# Completing a square for each off-diagonal term: 2 electrons in 4 orbitals of ClNa₂⁻ as a straight Na–Cl–Na chain with spacing 2.65 Å

ClNa₂⁻, as a straight Na–Cl–Na chain with spacing 2.65 Å. It lies along z. We keep 2 electrons in 4 atom-centred combinations of RHF/def2-SVP orbitals, and freeze the other 38. They are 1 = s(Na1), 2 = s(Na3), 3 = px(Na1), 4 = py(Na1). Only the repulsion integrals that round to at least 10 millihartree in size are kept, and the mean field of the others is included in h.

H = Σ h_pq E_pq + ½ Σ (pq|rs) (E_pq E_rs − δ_qr E_ps), where E_pq = a†_p↑ a_q↑ + a†_p↓ a_q↓. It is defined by these rounded integrals, in units of 5 millihartree, with h_pq = h_qp and (pq|rs) = (qp|rs) = (rs|pq). Any others are zero.
h11 = −19, h22 = −19, h33 = −6, h44 = −6, h12 = −6
(11|11) = 38, (11|22) = 20, (11|33) = 38, (11|44) = 38, (22|22) = 38, (22|33) = 19, (22|44) = 19, (33|33) = 42, (33|44) = 37, (44|44) = 42
(13|13) = 8, (14|14) = 8, (34|34) = 3
(11|12) = −2, (22|12) = −2, (33|12) = −2, (44|12) = −2

Proved bounds are rounded outwards, the gaps between them come from the printed numbers, and a number after “at most” is rounded up. Means, estimates and other approximate numbers below are rounded one at a time, so a list of them can miss its exact total in the last digit, and one that shows as zero may just be small. The bounds and gains that are used to compare choices come from unrounded coefficients, so a proof with rounded ones can differ from them. Choices that are combined are tuned again together, so their gains do not simply add.

The aim is to bound the lowest energy E with one up and one down electron from below, by using the Cauchy–Schwarz inequality to trade every term that moves electrons for terms that only count them.

## A trial state

H is small enough to diagonalize numerically, so we use the ground state and its energy to choose a short trial state, allowing up to nine configurations and 30 determinants in all. For an upper bound, mix these configurations, where |↑↓00⟩ means a†_1↑ a†_2↓ acting on the vacuum, and so on:
φ1 = |↑↓00⟩ − |↓↑00⟩
φ2 = |2000⟩
φ3 = |0200⟩
φ4 = |0020⟩ + |0002⟩
The determinant |↑↓00⟩ has the energy −19 − 19 + 20 = −18. By the Slater–Condon rules, the lower triangle of ⟨φi|H + 18|φj⟩ is
φ1: 0
φ2: −16, 18
φ3: −16, 0, 18
φ4: 0, 16, 0, 102
Take ψ = 20 φ1 + 13 φ2 + 12 φ3 − 2 φ4. Then ⟨ψ|H + 18|ψ⟩ = −10790 and ⟨ψ|ψ⟩ = 1121, so E ≤ −18 − 10790/1121 ≤ −27.62.

## The terms to pay for

Write a1 = a_1↑ and b1 = a_1↓, x1 = a1†a1 and y1 = b1†b1 for their occupations, x1′ = 1 − x1, and so on. Let D be the part of H that is diagonal in these occupations. The ground state can be taken even or odd under reversing all spins. Then a term and its mirror image have the same mean, so we add their coefficients, and we average over each determinant and its mirror image. Measured from −18, D has the values
|↑↓00⟩ 0, |0↑↓0⟩ 12, |0↑0↓⟩ 12, |2000⟩ 18, |0200⟩ 18, |↑0↓0⟩ 31, |↑00↓⟩ 31, |00↑↓⟩ 43, |0020⟩ 48, |0002⟩ 48

The amplitude of a single hop can depend on the other occupations. Wherever the hop can act, we can rewrite it by using x + x′ = 1 and the fixed numbers of electrons: the x add up to 1 and the y add up to 1. We choose the form whose pieces will be cheapest, which usually means factors that are rarely 1 in ψ:
a2†a1: −12 − 4 y1 − 4 y2 − 4 x3 − 4 y3 − 4 x4 − 4 y4 becomes −16 y1 − 16 y2 − 16 y3 − 16 y4

The rest of H is then Σ t (X + X†), with these terms.

| term | X | t | 2t ⟨X⟩ in ψ |
| --- | --- | --- | --- |
| 1 | a1†b3†b1a3 | 8 | 0.00 |
| 2 | a1†b4†b1a4 | 8 | 0.00 |
| 3 | a3†b3†b1a1 | 8 | −0.37 |
| 4 | a3†b4†b3a4 | 3 | 0.00 |
| 5 | a4†b4†b1a1 | 8 | −0.37 |
| 6 | a4†b4†b3a3 | 3 | 0.02 |
| 7 | y1a2†a1 | −16 | −7.42 |
| 8 | y2a2†a1 | −16 | −6.85 |
| 9 | y3a2†a1 | −16 | 0.00 |
| 10 | y4a2†a1 | −16 | 0.00 |

## Choosing how to factor each term

If X = ±A†B, and α and β are positive with αβ ≥ t², then
α A†A + β B†B + t (X + X†) = (αA ± tB)†(αA ± tB)/α + (β − t²/α) B†B ≥ 0.
So the term can be traded for −α A†A − β B†B, which is diagonal. In a state where these two have the means p and q, the best ratio is α/β = q/p, and the trade costs 2|t| √(pq). We want the factoring with the smallest pq, among those with at most two fermion operators in each factor. To estimate p and q, use ψ, adding 0.001 to the probability of every determinant, without normalizing again, so that none is free.

Term 3, a3†b3†b1a1:
(b3a3)†(b1a1): ⟨x3y3⟩ ≈ 0.0046 and ⟨x1y1⟩ ≈ 0.1518, which costs about 0.42
−(b1†a3)†(b3†a1): ⟨x3y1′⟩ ≈ 0.0066 and ⟨x1y3′⟩ ≈ 0.5106, which costs about 0.93
(a1†a3)†(b3†b1): ⟨x1′x3⟩ ≈ 0.0076 and ⟨y1y3′⟩ ≈ 0.5116, which costs about 1.00
(b1†b3)†(a3†a1): ⟨y1′y3⟩ ≈ 0.0076 and ⟨x1x3′⟩ ≈ 0.5116, which costs about 1.00
−(a1†b3)†(a3†b1): ⟨x1′y3⟩ ≈ 0.0066 and ⟨x3′y1⟩ ≈ 0.5106, which costs about 0.93
(a1†b1†)†(a3†b3†): ⟨x1′y1′⟩ ≈ 0.1446 and ⟨x3′y3′⟩ ≈ 1.0054, which costs about 6.10
Take (b3a3)†(b1a1).

Term 7, y1a2†a1:
(b1a2)†(b1a1): ⟨x2y1⟩ ≈ 0.358 and ⟨x1y1⟩ ≈ 0.152, which costs about 7.46
−(a1†b1)†(a2†b1): ⟨x1′y1⟩ ≈ 0.360 and ⟨x2′y1⟩ ≈ 0.154, which costs about 7.53
(y1)†(a2†a1): ⟨y1⟩ ≈ 0.5116 and ⟨x1x2′⟩ ≈ 0.5116, which costs about 16.37
(a1†a2)†(y1): ⟨x1′x2⟩ ≈ 0.489 and ⟨y1⟩ ≈ 0.512, which costs about 16.01
Take (b1a2)†(b1a1).

Term 8, y2a2†a1:
(b2a2)†(b2a1): ⟨x2y2⟩ ≈ 0.1295 and ⟨x1y2⟩ ≈ 0.3578, which costs about 6.89
−(a1†b2)†(a2†b2): ⟨x1′y2⟩ ≈ 0.1315 and ⟨x2′y2⟩ ≈ 0.3598, which costs about 6.96
(y2)†(a2†a1): ⟨y2⟩ ≈ 0.489 and ⟨x1x2′⟩ ≈ 0.512, which costs about 16.01
(a1†a2)†(y2): ⟨x1′x2⟩ ≈ 0.4893 and ⟨y2⟩ ≈ 0.4893, which costs about 15.66
Take (b2a2)†(b2a1).

Term 9, y3a2†a1:
(b3a2)†(b3a1): ⟨x2y3⟩ ≈ 0.001 and ⟨x1y3⟩ ≈ 0.001, which costs about 0.03
−(a1†b3)†(a2†b3): ⟨x1′y3⟩ ≈ 0.0066 and ⟨x2′y3⟩ ≈ 0.0066, which costs about 0.21
(y3)†(a2†a1): ⟨y3⟩ ≈ 0.00757 and ⟨x1x2′⟩ ≈ 0.51158, which costs about 1.99
(a1†a2)†(y3): ⟨x1′x2⟩ ≈ 0.4893 and ⟨y3⟩ ≈ 0.0076, which costs about 1.95
Take (b3a2)†(b3a1).

## Balancing the squares

Factor the other terms by the same rule. The bound will be the lowest value of what is left of D, so no determinant may be lowered too far. Each proof is tuned with a small margin for rounding and a slight preference for small α and β, which can lower its bound a little. With the ratios that suit ψ, |↑↓00⟩ would be left at about −10.0. Shifting the ratios numerically, to make the lowest value as high as possible, gives these.

| term | t | X | α A†A | β B†B | slack in ψ |
| --- | --- | --- | --- | --- | --- |
| 1 | 8 | (b3a1)†(b1a3) | 8 x1y3 | 8 x3y1 | 0.00 |
| 2 | 8 | (b4a1)†(b1a4) | 8 x1y4 | 8 x4y1 | 0.00 |
| 3 | 8 | (b3a3)†(b1a1) | 54 x3y3 | 1.19 x1y1 | 0.00 |
| 4 | 3 | (b4a3)†(b3a4) | 3 x3y4 | 3 x4y3 | 0.00 |
| 5 | 8 | (b4a4)†(b1a1) | 54 x4y4 | 1.19 x1y1 | 0.00 |
| 6 | 3 | (b4a4)†(b3a3) | 3 x4y4 | 3 x3y3 | 0.04 |
| 7 | −16 | (b1a2)†(b1a1) | 10.16 x2y1 | 25.2 x1y1 | 0.00 |
| 8 | −16 | (b2a2)†(b2a1) | 27.6 x2y2 | 9.28 x1y2 | 0.01 |
| 9 | −16 | (b3a2)†(b3a1) | 16 x2y3 | 16 x1y3 | 0.00 |
| 10 | −16 | (b4a2)†(b4a1) | 16 x2y4 | 16 x1y4 | 0.00 |

What is left of D is
|↑↓00⟩ −9.72, |0↑↓0⟩ 4, |0↑0↓⟩ 4, |2000⟩ −9.58, |0200⟩ −9.6, |↑0↓0⟩ 15, |↑00↓⟩ 15, |00↑↓⟩ 40, |0020⟩ −9, |0002⟩ −9
Its lowest value gives E ≥ −18 − 9.72 = −27.72. That is at most 0.10 below the upper bound. The slacks in the table account for 0.05, and determinants that are left above the lowest for 0.04. Rounding accounts for the remaining 0.01.

We also scan for better squares, and try three candidates, but none adds enough to keep. The best would raise the bound by about 0.03 (computed, not proved).

## Result

So −27.72 ≤ E ≤ −27.62 is proved for this Hamiltonian. The window is 0.10 wide (about 0.50 millihartree), against the 9.62 by which the upper bound lies below the lowest determinant. Diagonalizing in floating point gives E ≈ −27.64, which isn't part of the proof.

# The same method for 2 electrons in 4 orbitals of ClNa₂⁻ as a straight Na–Cl–Na chain with spacing 3.25 Å

ClNa₂⁻, as a straight Na–Cl–Na chain with spacing 3.25 Å. It lies along z. We keep 2 electrons in 4 atom-centred combinations of RHF/def2-SVP orbitals, and freeze the other 38. They are 1 = s(Na1), 2 = s(Na3), 3 = px(Na1), 4 = py(Na1). Only the repulsion integrals that round to at least 10 millihartree in size are kept, and the mean field of the others is included in h.

H = Σ h_pq E_pq + ½ Σ (pq|rs) (E_pq E_rs − δ_qr E_ps), where E_pq = a†_p↑ a_q↑ + a†_p↓ a_q↓. It is defined by these rounded integrals, in units of 5 millihartree, with h_pq = h_qp and (pq|rs) = (qp|rs) = (rs|pq). Any others are zero.
h11 = −22, h22 = −22, h33 = −9, h44 = −9, h12 = −4
(11|11) = 38, (11|22) = 16, (11|33) = 38, (11|44) = 38, (22|22) = 38, (22|33) = 16, (22|44) = 16, (33|33) = 42, (33|44) = 37, (44|44) = 42
(13|13) = 8, (14|14) = 8, (34|34) = 3

The aim is to bound the lowest energy E with one up and one down electron from below, by using the Cauchy–Schwarz inequality to trade every term that moves electrons for terms that only count them.

## A trial state

H is small enough to diagonalize numerically, so we use the ground state and its energy to choose a short trial state, allowing up to nine configurations and 30 determinants in all. For an upper bound, mix these configurations, where |↑↓00⟩ means a†_1↑ a†_2↓ acting on the vacuum, and so on:
φ1 = |↑↓00⟩ − |↓↑00⟩
φ2 = |2000⟩
φ3 = |0200⟩
φ4 = |0020⟩ + |0002⟩
The determinant |↑↓00⟩ has the energy −22 − 22 + 16 = −28. By the Slater–Condon rules, the lower triangle of ⟨φi|H + 28|φj⟩ is
φ1: 0
φ2: −8, 22
φ3: −8, 0, 22
φ4: 0, 16, 0, 110
Take ψ = 20 φ1 + 7 φ2 + 6 φ3 − φ4. Then ⟨ψ|H + 28|ψ⟩ = −2404 and ⟨ψ|ψ⟩ = 887, so E ≤ −28 − 2404/887 ≤ −30.71.

## The terms to pay for

The ground state can be taken even or odd under reversing all spins. Then a term and its mirror image have the same mean, so we add their coefficients, and we average over each determinant and its mirror image. Measured from −28, D has the values
|↑↓00⟩ 0, |0↑↓0⟩ 13, |0↑0↓⟩ 13, |2000⟩ 22, |0200⟩ 22, |↑0↓0⟩ 35, |↑00↓⟩ 35, |00↑↓⟩ 47, |0020⟩ 52, |0002⟩ 52

The amplitude of a single hop can depend on the other occupations. Wherever the hop can act, we can rewrite it by using x + x′ = 1 and the fixed numbers of electrons: the x add up to 1 and the y add up to 1. We choose the form whose pieces will be cheapest, which usually means factors that are rarely 1 in ψ:
a2†a1: −8 becomes −8 y1 − 8 y2 − 8 y3 − 8 y4

The rest of H is then Σ t (X + X†), with these terms.

| term | X | t | 2t ⟨X⟩ in ψ |
| --- | --- | --- | --- |
| 1 | a1†b3†b1a3 | 8 | 0.00 |
| 2 | a1†b4†b1a4 | 8 | 0.00 |
| 3 | a3†b3†b1a1 | 8 | −0.13 |
| 4 | a3†b4†b3a4 | 3 | 0.00 |
| 5 | a4†b4†b1a1 | 8 | −0.13 |
| 6 | a4†b4†b3a3 | 3 | 0.01 |
| 7 | y1a2†a1 | −8 | −2.53 |
| 8 | y2a2†a1 | −8 | −2.16 |
| 9 | y3a2†a1 | −8 | 0.00 |
| 10 | y4a2†a1 | −8 | 0.00 |

## Choosing how to factor each term

Term 3, a3†b3†b1a1:
(b3a3)†(b1a1): ⟨x3y3⟩ ≈ 0.00213 and ⟨x1y1⟩ ≈ 0.05624, which costs about 0.18
−(b1†a3)†(b3†a1): ⟨x3y1′⟩ ≈ 0.0041 and ⟨x1y3′⟩ ≈ 0.5092, which costs about 0.73
(a1†a3)†(b3†b1): ⟨x1′x3⟩ ≈ 0.0051 and ⟨y1y3′⟩ ≈ 0.5102, which costs about 0.82
(b1†b3)†(a3†a1): ⟨y1′y3⟩ ≈ 0.0051 and ⟨x1x3′⟩ ≈ 0.5102, which costs about 0.82
−(a1†b3)†(a3†b1): ⟨x1′y3⟩ ≈ 0.0041 and ⟨x3′y1⟩ ≈ 0.5092, which costs about 0.73
(a1†b1†)†(a3†b3†): ⟨x1′y1′⟩ ≈ 0.052 and ⟨x3′y3′⟩ ≈ 1.008, which costs about 3.66
Take (b3a3)†(b1a1).

Term 7, y1a2†a1:
(b1a2)†(b1a1): ⟨x2y1⟩ ≈ 0.452 and ⟨x1y1⟩ ≈ 0.056, which costs about 2.55
−(a1†b1)†(a2†b1): ⟨x1′y1⟩ ≈ 0.454 and ⟨x2′y1⟩ ≈ 0.058, which costs about 2.60
(y1)†(a2†a1): ⟨y1⟩ ≈ 0.510 and ⟨x1x2′⟩ ≈ 0.510, which costs about 8.16
(a1†a2)†(y1): ⟨x1′x2⟩ ≈ 0.496 and ⟨y1⟩ ≈ 0.510, which costs about 8.05
Take (b1a2)†(b1a1).

Term 8, y2a2†a1:
(b2a2)†(b2a1): ⟨x2y2⟩ ≈ 0.0416 and ⟨x1y2⟩ ≈ 0.4520, which costs about 2.19
−(a1†b2)†(a2†b2): ⟨x1′y2⟩ ≈ 0.0436 and ⟨x2′y2⟩ ≈ 0.4540, which costs about 2.25
(y2)†(a2†a1): ⟨y2⟩ ≈ 0.496 and ⟨x1x2′⟩ ≈ 0.510, which costs about 8.05
(a1†a2)†(y2): ⟨x1′x2⟩ ≈ 0.4955 and ⟨y2⟩ ≈ 0.4955, which costs about 7.93
Take (b2a2)†(b2a1).

Term 9, y3a2†a1:
(b3a2)†(b3a1): ⟨x2y3⟩ ≈ 0.001 and ⟨x1y3⟩ ≈ 0.001, which costs about 0.02
−(a1†b3)†(a2†b3): ⟨x1′y3⟩ ≈ 0.0041 and ⟨x2′y3⟩ ≈ 0.0041, which costs about 0.07
(y3)†(a2†a1): ⟨y3⟩ ≈ 0.0051 and ⟨x1x2′⟩ ≈ 0.5102, which costs about 0.82
(a1†a2)†(y3): ⟨x1′x2⟩ ≈ 0.49554 and ⟨y3⟩ ≈ 0.00513, which costs about 0.81
Take (b3a2)†(b3a1).

## Balancing the squares

Factor the other terms by the same rule. With the ratios that suit ψ, |0200⟩ would be left at about −4.4. Shifting the ratios numerically, to make the lowest value as high as possible, gives these.

| term | t | X | α A†A | β B†B | slack in ψ |
| --- | --- | --- | --- | --- | --- |
| 1 | 8 | (b3a1)†(b1a3) | 8 x1y3 | 8 x3y1 | 0.00 |
| 2 | 8 | (b4a1)†(b1a4) | 8 x1y4 | 8 x4y1 | 0.00 |
| 3 | 8 | (b3a3)†(b1a1) | 51 x3y3 | 1.26 x1y1 | 0.00 |
| 4 | 3 | (b4a3)†(b3a4) | 3 x3y4 | 3 x4y3 | 0.00 |
| 5 | 8 | (b4a4)†(b1a1) | 51 x4y4 | 1.26 x1y1 | 0.00 |
| 6 | 3 | (b4a4)†(b3a3) | 3 x4y4 | 3 x3y3 | 0.01 |
| 7 | −8 | (b1a2)†(b1a1) | 2.9 x2y1 | 22.1 x1y1 | 0.00 |
| 8 | −8 | (b2a2)†(b2a1) | 24.6 x2y2 | 2.61 x1y2 | 0.01 |
| 9 | −8 | (b3a2)†(b3a1) | 8 x2y3 | 8 x1y3 | 0.00 |
| 10 | −8 | (b4a2)†(b4a1) | 8 x2y4 | 8 x1y4 | 0.00 |

What is left of D is
|↑↓00⟩ −2.755, |0↑↓0⟩ 9, |0↑0↓⟩ 9, |2000⟩ −2.62, |0200⟩ −2.6, |↑0↓0⟩ 23, |↑00↓⟩ 23, |00↑↓⟩ 44, |0020⟩ −2, |0002⟩ −2
Its lowest value gives E ≥ −28 − 2.755 = −30.755. That is at most 0.05 below the upper bound. The slacks in the table account for 0.02, and determinants that are left above the lowest for 0.02. Rounding accounts for the remaining 0.01.

We also scan for better squares, and try three candidates, but none adds enough to keep. The best would raise the bound by about 0.01 (computed, not proved).

## Result

So, rounding outwards, −30.76 ≤ E ≤ −30.71 is proved for this Hamiltonian. The window is 0.05 wide (about 0.25 millihartree), against the 2.71 by which the upper bound lies below the lowest determinant. Diagonalizing in floating point gives E ≈ −30.72, which isn't part of the proof.

# The same method for one C–N σ bond and one lone pair of aminoacetonitrile

Aminoacetonitrile (C₂H₄N₂, SMILES NCC#N, with its heavy atoms numbered from the left). Bond lengths in Å: N1–C2 1.46. We keep 4 electrons in 3 atom-centred combinations of RHF/cc-pVDZ orbitals, and freeze the other 26. They are 1 = sp(N1→C2), 2 = sp(C2→N1), 3 = sp(N1).

H = Σ h_pq E_pq + ½ Σ (pq|rs) (E_pq E_rs − δ_qr E_ps), where E_pq = a†_p↑ a_q↑ + a†_p↓ a_q↓. It is defined by these rounded integrals, in units of 10 millihartree, with h_pq = h_qp and (pq|rs) = (qp|rs) = (rs|pq). Any others are zero.
h11 = −242, h22 = −174, h33 = −220, h12 = −48, h13 = −15, h23 = −6
(11|11) = 92, (11|22) = 52, (11|33) = 65, (22|22) = 79, (22|33) = 38, (33|33) = 71
(12|12) = 2, (13|13) = 6, (23|23) = 1
(11|12) = 1, (11|13) = 4, (22|12) = 2, (22|13) = 2, (22|23) = −3, (33|12) = −1, (33|13) = 4, (33|23) = 2

The aim is to bound the lowest energy E with two up and two down electrons from below, by using the Cauchy–Schwarz inequality to trade every term that moves electrons for terms that only count them.

## A trial state

H is small enough to diagonalize numerically, so we use the ground state and its energy to choose a short trial state, allowing up to nine configurations and 30 determinants in all. For an upper bound, mix these configurations, where |↑↓2⟩ means a†_1↑ a†_2↓ a†_3↑ a†_3↓ acting on the vacuum, and so on:
φ1 = |↑↓2⟩ − |↓↑2⟩
φ2 = |202⟩
φ3 = |022⟩
φ4 = |220⟩
The determinant |↑↓2⟩ has the energy −242 − 174 − 2·220 + 71 + 52 + 2·65 + 2·38 − 6 − 1 = −534. By the Slater–Condon rules, the lower triangle of ⟨φi|H + 534|φj⟩ is
φ1: 4
φ2: −98, 21
φ3: −96, 2, 46
φ4: 0, 1, 6, 77
Take ψ = 50 φ1 + 48 φ2 + 37 φ3 − 2 φ4. Then ⟨ψ|H + 534|ψ⟩ = −697910 and ⟨ψ|ψ⟩ = 8677, so E ≤ −534 − 697910/8677 ≤ −614.43.

## The terms to pay for

The ground state can be taken even or odd under reversing all spins. Then a term and its mirror image have the same mean, so we add their coefficients, and we average over each determinant and its mirror image. Measured from −534, D has the values
|↑↓2⟩ 0, |2↑↓⟩ 12, |202⟩ 21, |↑2↓⟩ 45, |022⟩ 46, |220⟩ 77

The amplitude of a single hop can depend on the other occupations. Wherever the hop can act, we can rewrite it by using x + x′ = 1 and the fixed numbers of electrons: the x′ add up to 1 and the y′ add up to 1. We choose the form whose pieces will be cheapest, which usually means factors that are rarely 1 in ψ:
a2†a1: −96 + 2 y1 + 4 y2 − 2 x3 − 2 y3 becomes −96 y1′ − 92 y1 − 6 y2′
a3†a1: −30 + 8 y1 + 4 x2 + 4 y2 + 8 y3 becomes −14 y1′ − 10 y2′ − 14 y3′
a3†a2: −12 − 6 y2 + 4 y3 becomes −14 y1′ − 8 y2′ − 18 y3′

The rest of H is then Σ t (X + X†), with these terms.

| term | X | t | 2t ⟨X⟩ in ψ |
| --- | --- | --- | --- |
| 1 | a1†b2†b1a2 | 2 | 1.15 |
| 2 | a1†b3†b1a3 | 6 | 0.00 |
| 3 | a2†b2†b1a1 | 2 | 0.82 |
| 4 | a2†b3†b2a3 | 1 | 0.00 |
| 5 | a3†b3†b1a1 | 6 | −0.10 |
| 6 | a3†b3†b2a2 | 1 | −0.02 |
| 7 | y1a2†a1 | −92 | −50.89 |
| 8 | y1′a2†a1 | −96 | −40.94 |
| 9 | y2′a2†a1 | −6 | −3.32 |
| 10 | y1′a3†a1 | −14 | 0.00 |
| 11 | y2′a3†a1 | −10 | 0.00 |
| 12 | y3′a3†a1 | −14 | 0.00 |
| 13 | y1′a3†a2 | −14 | 0.00 |
| 14 | y2′a3†a2 | −8 | 0.00 |
| 15 | y3′a3†a2 | −18 | 0.00 |

## Choosing how to factor each term

Term 1, a1†b2†b1a2:
(b2a1)†(b1a2): ⟨x1y2⟩ ≈ 0.293 and ⟨x2y1⟩ ≈ 0.293, which costs about 1.17
−(b1†a1)†(b2†a2): ⟨x1y1′⟩ ≈ 0.290 and ⟨x2y2′⟩ ≈ 0.290, which costs about 1.16
(a2†a1)†(b2†b1): ⟨x1x2′⟩ ≈ 0.557 and ⟨y1y2′⟩ ≈ 0.557, which costs about 2.23
(b1†b2)†(a1†a2): ⟨y1′y2⟩ ≈ 0.449 and ⟨x1′x2⟩ ≈ 0.449, which costs about 1.80
−(a2†b2)†(a1†b1): ⟨x2′y2⟩ ≈ 0.290 and ⟨x1′y1⟩ ≈ 0.290, which costs about 1.16
(a2†b1†)†(a1†b2†): ⟨x2′y1′⟩ ≈ 0.289 and ⟨x1′y2′⟩ ≈ 0.289, which costs about 1.16
Take (a2†b1†)†(a1†b2†).

Term 7, y1a2†a1:
(b1a2)†(b1a1): ⟨x2y1⟩ ≈ 0.29258 and ⟨x1y1⟩ ≈ 0.26999, which costs about 51.71
−(a1†b1)†(a2†b1): ⟨x1′y1⟩ ≈ 0.2901 and ⟨x2′y1⟩ ≈ 0.2675, which costs about 51.26
(y1)†(a2†a1): ⟨y1⟩ ≈ 0.5601 and ⟨x1x2′⟩ ≈ 0.5566, which costs about 102.74
(a1†a2)†(y1): ⟨x1′x2⟩ ≈ 0.449 and ⟨y1⟩ ≈ 0.560, which costs about 92.26
Take −(a1†b1)†(a2†b1).

Term 8, y1′a2†a1:
(b1†a2)†(b1†a1): ⟨x2y1′⟩ ≈ 0.1598 and ⟨x1y1′⟩ ≈ 0.2901, which costs about 41.34
−(a1†b1†)†(a2†b1†): ⟨x1′y1′⟩ ≈ 0.1588 and ⟨x2′y1′⟩ ≈ 0.2891, which costs about 41.14
(y1′)†(a2†a1): ⟨y1′⟩ ≈ 0.44889 and ⟨x1x2′⟩ ≈ 0.55665, which costs about 95.98
(a1†a2)†(y1′): ⟨x1′x2⟩ ≈ 0.4489 and ⟨y1′⟩ ≈ 0.4489, which costs about 86.19
Take −(a1†b1†)†(a2†b1†).

Term 10, y1′a3†a1:
(b1†a3)†(b1†a1): ⟨x3y1′⟩ ≈ 0.448 and ⟨x1y1′⟩ ≈ 0.290, which costs about 10.09
−(a1†b1†)†(a3†b1†): ⟨x1′y1′⟩ ≈ 0.159 and ⟨x3′y1′⟩ ≈ 0.001, which costs about 0.35
(y1′)†(a3†a1): ⟨y1′⟩ ≈ 0.44889 and ⟨x1x3′⟩ ≈ 0.00346, which costs about 1.10
(a1†a3)†(y1′): ⟨x1′x3⟩ ≈ 0.449 and ⟨y1′⟩ ≈ 0.449, which costs about 12.57
Take −(a1†b1†)†(a3†b1†).

Term 13, y1′a3†a2:
(b1†a3)†(b1†a2): ⟨x3y1′⟩ ≈ 0.4479 and ⟨x2y1′⟩ ≈ 0.1598, which costs about 7.49
−(a2†b1†)†(a3†b1†): ⟨x2′y1′⟩ ≈ 0.289 and ⟨x3′y1′⟩ ≈ 0.001, which costs about 0.48
(y1′)†(a3†a2): ⟨y1′⟩ ≈ 0.44889 and ⟨x2x3′⟩ ≈ 0.00346, which costs about 1.10
(a2†a3)†(y1′): ⟨x2′x3⟩ ≈ 0.557 and ⟨y1′⟩ ≈ 0.449, which costs about 14.00
Take −(a2†b1†)†(a3†b1†).

## Balancing the squares

Factor the other terms by the same rule. With the ratios that suit ψ, |↑2↓⟩ would be left at about −220.9. Shifting the ratios numerically, to make the lowest value as high as possible, gives these.

| term | t | X | α A†A | β B†B | slack in ψ |
| --- | --- | --- | --- | --- | --- |
| 1 | 2 | (a2†b1†)†(a1†b2†) | 2 x2′y1′ | 2 x1′y2′ | 2.30 |
| 2 | 6 | (a3†b1†)†(a1†b3†) | 6 x3′y1′ | 6 x1′y3′ | 0.00 |
| 3 | 2 | (a1†b1†)†(a2†b2†) | 2.46 x1′y1′ | 1.63 x2′y2′ | 1.64 |
| 4 | 1 | (a3†b2†)†(a2†b3†) | x3′y2′ | x2′y3′ | 0.00 |
| 5 | 6 | (a1†b1†)†(a3†b3†) | 0.55 x1′y1′ | 66 x3′y3′ | 0.01 |
| 6 | 1 | (a2†b2†)†(a3†b3†) | 0.08 x2′y2′ | 13 x3′y3′ | 0.01 |
| 7 | −92 | −(a1†b1)†(a2†b1) | 86.64 x1′y1 | 97.7 x2′y1 | 0.01 |
| 8 | −96 | −(a1†b1†)†(a2†b1†) | 126 x1′y1′ | 73.15 x2′y1′ | 0.02 |
| 9 | −6 | −(a1†b2†)†(a2†b2†) | 5.61 x1′y2′ | 6.42 x2′y2′ | 0.00 |
| 10 | −14 | −(a1†b1†)†(a3†b1†) | 2.88 x1′y1′ | 68.2 x3′y1′ | 0.45 |
| 11 | −10 | −(a1†b2†)†(a3†b2†) | 1.93 x1′y2′ | 52 x3′y2′ | 0.56 |
| 12 | −14 | −(a1†b3†)†(a3†b3†) | 6.13 x1′y3′ | 32 x3′y3′ | 0.01 |
| 13 | −14 | −(a2†b1†)†(a3†b1†) | 2.19 x2′y1′ | 89.9 x3′y1′ | 0.63 |
| 14 | −8 | −(a2†b2†)†(a3†b2†) | 1.65 x2′y2′ | 38.8 x3′y2′ | 0.44 |
| 15 | −18 | −(a2†b3†)†(a3†b3†) | 6.4 x2′y3′ | 50.7 x3′y3′ | 0.02 |

What is left of D is
|↑↓2⟩ −86.76, |2↑↓⟩ −86.45, |202⟩ −86.48, |↑2↓⟩ −86.435, |022⟩ −85.89, |220⟩ −84.7
Its lowest value gives E ≥ −534 − 86.76 = −620.76. That is at most 6.33 below the upper bound. The slacks in the table account for 6.10, and determinants that are left above the lowest for 0.21. Rounding accounts for the remaining 0.02.

## Looking for better squares

No ratios can do much better with these squares, because they can't rule out a mixture of determinants with about these probabilities, each including its mirror image, in which the terms lower the energy by as much as the squares allow:
|↑↓2⟩ 0.560, |2↑↓⟩ 0.021, |202⟩ 0.244, |↑2↓⟩ 0.014, |022⟩ 0.161, |220⟩ 0.0013
These are rounded, and any under 0.000001 are left out, so they may not add up to exactly 1.

A new square can help only if it rules that mixture out.
- Another factoring can help only if its pq is smaller for the mixture.
- Putting 1 = a†a + aa† between A† and B, for any spin orbital, gives factors with one more fermion operator, which lower fewer determinants.
- A square of two products lets its term lower the energy, whatever its sign in ψ. If the term doesn't really lower the energy, add a third product that cancels the other two on ψ. Its cross terms change other terms' coefficients.

For each term, we scan all the other factorings, and all the ways to insert 1 just once in its present factoring, to find which cost least for the mixture. We also scan the terms' factors for a third product that cancels well. The candidates are the most promising few of each kind, judged by their costs and by the terms' signs in ψ.

With the best unrounded ratios, the squares so far give about −620.52. Here are the candidates that the scan picks, with costs from the unrounded probabilities, and each with the rise from that when all the ratios are balanced again (computed, not proved).
1. Square a2†b1† + a1†b2† + 2.7 a1†b1† for term 1. That term's full cost for the mixture is 1.12, and it contributes 1.15 in ψ. Rise: 2.21.
2. Factor some of term 3 as −(b1†a2)†(b2†a1). Its cost for the mixture goes from 0.79 to 0.83. Rise: 0.00.
3. Factor some of term 4 as (a3†a2)†(b3†b2). Its cost for the mixture goes from 0.02 to 0.04. Rise: 0.00.
4. Insert y2 + y2′ in term 7, for −(a1†b2b1)†(a2†b2b1) − (a1†b2†b1)†(a2†b2†b1). Its cost for the mixture goes from 49.66 to 49.60. Rise: 0.02.
5. Square a1†b1 + a2†b1 − 0.05 a1†b2 for term 7. That term's full cost for the mixture is 49.66, and it contributes −50.89 in ψ. Rise: 1.54.
6. Square a1†b1† + a2†b1† − 0.26 a1†b2† for term 8. That term's full cost for the mixture is 40.75, and it contributes −40.94 in ψ. Rise: 0.00.
We add them in turn, largest rise first, and keep up to four that each gain more than 0.03 plus 6% of the gap to the upper bound, both alone and on top of those already kept. If together they close less than 15% of that gap, we keep none.
Take candidates 1 and 5, for a bound of about −616.71.

What can't be ruled out now is a mixture of determinants with about these probabilities, each including its mirror image, in which the terms lower the energy by as much as the squares allow:
|↑↓2⟩ 0.560, |2↑↓⟩ 0.023, |202⟩ 0.241, |↑2↓⟩ 0.015, |022⟩ 0.159, |220⟩ 0.0014
These are rounded, and any under 0.000001 are left out, so they may not add up to exactly 1.

With the best unrounded ratios, the squares so far give about −616.71. Here are the candidates that the scan picks, with costs from the unrounded probabilities, and each with the rise from that when all the ratios are balanced again (computed, not proved).
1. Factor some of term 3 as −(b1†a2)†(b2†a1). Its cost for the mixture goes from 0.78 to 0.82. Rise: 0.00.
2. Factor some of term 4 as (a3†a2)†(b3†b2). Its cost for the mixture goes from 0.02 to 0.04. Rise: 0.00.
3. Insert y2 + y2′ in term 7, for −(a1†b2b1)†(a2†b2b1) − (a1†b2†b1)†(a2†b2†b1). Its cost for the mixture goes from 49.63 to 49.56. Rise: 0.02.
4. Square a1†b1† + a2†b1† − 0.26 a1†b2† for term 8. That term's full cost for the mixture is 40.49, and it contributes −40.94 in ψ. Rise: 0.00.
5. Square a1†b2† + a2†b2† + 0.05 a1†b1† for term 9. That term's full cost for the mixture is 3.12, and it contributes −3.32 in ψ. Rise: 0.00.
6. Square a2†b1† + a3†b1† + 1.4 a1†b1† for term 13. That term's full cost for the mixture is 1.30, and it contributes 0.00 in ψ. Rise: 1.16.
Take candidate 6, for a bound of about −615.55.

We allow only two rounds, so we stop here.

## The improved proof

With |A|² = A†A, subtract
12.1|a2†b1† + a1†b2† + 2.7 a1†b1†|², which takes 12.1 x2′y1′ + 12.1 x1′y2′ + 88.209 x1′y1′ from D
92|a1†b1 + a2†b1 − 0.05 a1†b2|², which takes 92 x1′y1 + 92 x2′y1 + 0.23 x1′y2 from D
10|a2†b1† + a3†b1† + 1.4 a1†b1†|², which takes 10 x2′y1′ + 10 x3′y1′ + 19.6 x1′y1′ from D
That leaves t = −10.1 for term 1, t = −2.6 for term 3, t = 0 for term 7, t = −12.06 for term 8, t = 0 for term 10 and t = −4 for term 13.

| term | t | X | α A†A | β B†B | slack in ψ |
| --- | --- | --- | --- | --- | --- |
| 1 | −10.1 | (a2†b1†)†(a1†b2†) | 10.1 x2′y1′ | 10.1 x1′y2′ | 0.00 |
| 2 | 6 | (a3†b1†)†(a1†b3†) | 6 x3′y1′ | 6 x1′y3′ | 0.00 |
| 3 | −2.6 | (a1†b1†)†(a2†b2†) | 3.11 x1′y1′ | 2.18 x2′y2′ | 0.01 |
| 4 | 1 | (a3†b2†)†(a2†b3†) | x3′y2′ | x2′y3′ | 0.00 |
| 5 | 6 | (a1†b1†)†(a3†b3†) | 0.48 x1′y1′ | 75 x3′y3′ | 0.01 |
| 6 | 1 | (a2†b2†)†(a3†b3†) | 0.07 x2′y2′ | 15 x3′y3′ | 0.00 |
| 8 | −12.06 | −(a1†b1†)†(a2†b1†) | 15.8 x1′y1′ | 9.21 x2′y1′ | 0.00 |
| 9 | −6 | −(a1†b2†)†(a2†b2†) | 5.49 x1′y2′ | 6.56 x2′y2′ | 0.00 |
| 11 | −10 | −(a1†b2†)†(a3†b2†) | 1.98 x1′y2′ | 50.6 x3′y2′ | 0.57 |
| 12 | −14 | −(a1†b3†)†(a3†b3†) | 24.1 x1′y3′ | 8.14 x3′y3′ | 0.00 |
| 13 | −4 | −(a2†b1†)†(a3†b1†) | 0.15 x2′y1′ | 114 x3′y1′ | 0.04 |
| 14 | −8 | −(a2†b2†)†(a3†b2†) | 1.73 x2′y2′ | 37 x3′y2′ | 0.46 |
| 15 | −18 | −(a2†b3†)†(a3†b3†) | 5.5 x2′y3′ | 59 x3′y3′ | 0.03 |

What is left of D is
|↑↓2⟩ −81.615, |2↑↓⟩ −81.55, |202⟩ −81.54, |↑2↓⟩ −81.165, |022⟩ −81.429, |220⟩ −80.14
Its lowest value gives E ≥ −534 − 81.615 = −615.615. That is at most 1.19 below the upper bound. The slacks in the table account for 1.12, the squares of three products for 0.00, and determinants that are left above the lowest for 0.05. Rounding accounts for the remaining 0.02.

## Result

So, rounding outwards, −615.62 ≤ E ≤ −614.43 is proved for this Hamiltonian. The window is 1.19 wide (about 12 millihartree), against the 80.43 by which the upper bound lies below the lowest determinant. Diagonalizing in floating point gives E ≈ −614.46, which isn't part of the proof.